Chiral Rabi model with a Kerr term and a cross-Kerr term: which of two sectors lies lower

A doublet (σz = ±1, σ₊ = σ₋† = |↑⟩⟨↓|) couples to untruncated oscillators a and b. In units of a's quantum,
H = a†a + b†b + 1.5σz + 0.2a†²a² + 0.1a†a b†b + 0.4(aσ₊ + a†σ₋) + 0.4(b†σ₊ + bσ₋).
E₁ is the lowest energy among the states that H connects to |0,0,↓⟩ (no quanta in a, none in b), and E₂ the same for |0,0,↑⟩. Enclose E₂ − E₁.

Bounds are rounded outwards (lower ones down, upper ones up), and pivots are rounded down. Gaps come from the printed numbers.

First sector. aσ₊ annihilates |0,0,↓⟩, and b†σ₊ and a†σ₋ alternately generate |0,0,↓⟩, |0,1,↑⟩, |1,1,↓⟩, |1,2,↑⟩, |2,2,↓⟩, …. In this chain d(n) = ⟨n|H|n⟩ and β(n) = ⟨n−1|H|n⟩², counting sites from 0.
|j,j,↓⟩: d(2j) = j + j − 1.5 + 0.2j(j−1) + 0.1j² = 0.3j² + 1.8j − 1.5, β(2j) = 0.16j.
|j,j+1,↑⟩: d(2j+1) = j + (j+1) + 1.5 + 0.2j(j−1) + 0.1j(j+1) = 0.3j² + 1.9j + 2.5, β(2j+1) = 0.16(j+1).
Thus d = −1.5, 2.5, 0.6, 4.7, 3.3, 7.5, 6.6, 10.9, … and β = 0, 0.16, 0.16, 0.32, 0.32, 0.48, 0.48, 0.64, ….

Second sector. bσ₋ annihilates |0,0,↑⟩, and a†σ₋ and b†σ₊ alternately generate |0,0,↑⟩, |1,0,↓⟩, |1,1,↑⟩, |2,1,↓⟩, |2,2,↑⟩, ….
|j,j,↑⟩: d(2j) = j + j + 1.5 + 0.2j(j−1) + 0.1j² = 0.3j² + 1.8j + 1.5, β(2j) = 0.16j.
|j+1,j,↓⟩: d(2j+1) = (j+1) + j − 1.5 + 0.2j(j+1) + 0.1j(j+1) = 0.3j² + 2.3j − 0.5, β(2j+1) = 0.16(j+1).
Thus d = 1.5, −0.5, 3.6, 2.1, 6.3, 5.3, 9.6, 9.1, … and β = 0, 0.16, 0.16, 0.32, 0.32, 0.48, 0.48, 0.64, ….

In the first sector, ψ = (10, −1) has Σψ² = 101 and Σdψ² = −150 + 2.5 = −147.5, and the links subtract 2(10√0.16) ≥ 8, so ⟨H⟩ ≤ (−147.5 − 8)/101 ≤ −1.539. For any weight q > 0, a link can lower the energy by at most qψ(n)² + (β/q)ψ(n−1)², by a completed square. So H ≥ diag R, with R(n) = d(n) − q(n) − β(n+1)/q(n+1) and q(0) = 0. In the second sector, q(2j) = 3.2j and q(2j+1) = 1.25(j+1) give
R(2j) = 0.3j² + 1.8j + 1.5 − 3.2j − 0.128 = 0.3j² − 1.4j + 1.372,
R(2j+1) = 0.3j² + 2.3j − 0.5 − 1.25(j+1) − 0.05 = 0.3j² + 1.05j − 1.8.
Beyond site 3, R(n) ≥ R(4) = −0.228 ≥ x = −0.616, so there the pivots of H − x, eliminated inwards by p(n) = d(n) − x − β(n+1)/p(n+1), are at least q(n). From q(4) = 6.4, rounding down:
p(3): 2.716 − 0.32/6.4 → 2.666
p(2): 4.216 − 0.32/2.666 → 4.095
p(1): 0.116 − 0.16/4.095 → 0.076
p(0): 2.116 − 0.16/0.076 → 0.01
All are positive, so E₂ ≥ −0.616 > −1.539 ≥ E₁.

Conversely, for E₂, ψ = (2, −10, 1) has Σψ² = 105 and Σdψ² = 6 − 50 + 3.6 = −40.4, and the links subtract 2(20√0.16 + 10√0.16) ≥ 24, so ⟨H⟩ ≤ (−40.4 − 24)/105 ≤ −0.613. For E₁, q(2j) = 2j and q(2j+1) = 2(j+1) give
R(2j) = 0.3j² + 1.8j − 1.5 − 2j − 0.08 = 0.3j² − 0.2j − 1.58,
R(2j+1) = 0.3j² + 1.9j + 2.5 − 2(j+1) − 0.08 = 0.3j² − 0.1j + 0.42.
Beyond site 3, R(n) ≥ R(4) = −0.78 ≥ x = −1.542, and from q(4) = 4:
p(3): 6.242 − 0.32/4 → 6.162
p(2): 2.142 − 0.32/6.162 → 2.09
p(1): 4.042 − 0.16/2.09 → 3.965
p(0): 0.042 − 0.16/3.965 → 0.001
Hence 0.923 ≤ E₂ − E₁ ≤ −0.613 + 1.542 = 0.929.

With more digits, and the two gaps' sum relative to the splitting of about 0.926:
last site kept | E₁ | E₂ | both gaps/splitting | decided | time
1 | [−1.54040, −1.53960] | [−0.626, −0.577] | 0.054 | yes | 7 ms
2 | [−1.540377, −1.540347] | [−0.6149, −0.6136] | 0.0014 | yes | 6 ms
3 | [−1.54036579, −1.54036553] | [−0.614735, −0.614714] | 2.3e-5 | yes | 7 ms
So 0.925630 ≤ E₂ − E₁ ≤ 0.925652 from the last row, against 1 without the coupling. The last row's upper states have ⟨a†a⟩ ≈ 3.72e-4, ⟨b†b⟩ ≈ 0.0105 and ⟨σz⟩ ≈ −0.980, against ⟨a†a⟩ ≈ 0.966, ⟨b†b⟩ ≈ 0.00951 and ⟨σz⟩ ≈ −0.913 (uncertified).

With the couplings scaled by λ:
λ | E₂ − E₁
0.25 | [0.995, 0.996]
0.5 | [0.980, 0.981]
0.75 | [0.957, 0.958]
1 | [0.925, 0.926]
1.25 | [0.887, 0.888]
1.5 | [0.843, 0.844]
2 | [0.744, 0.745]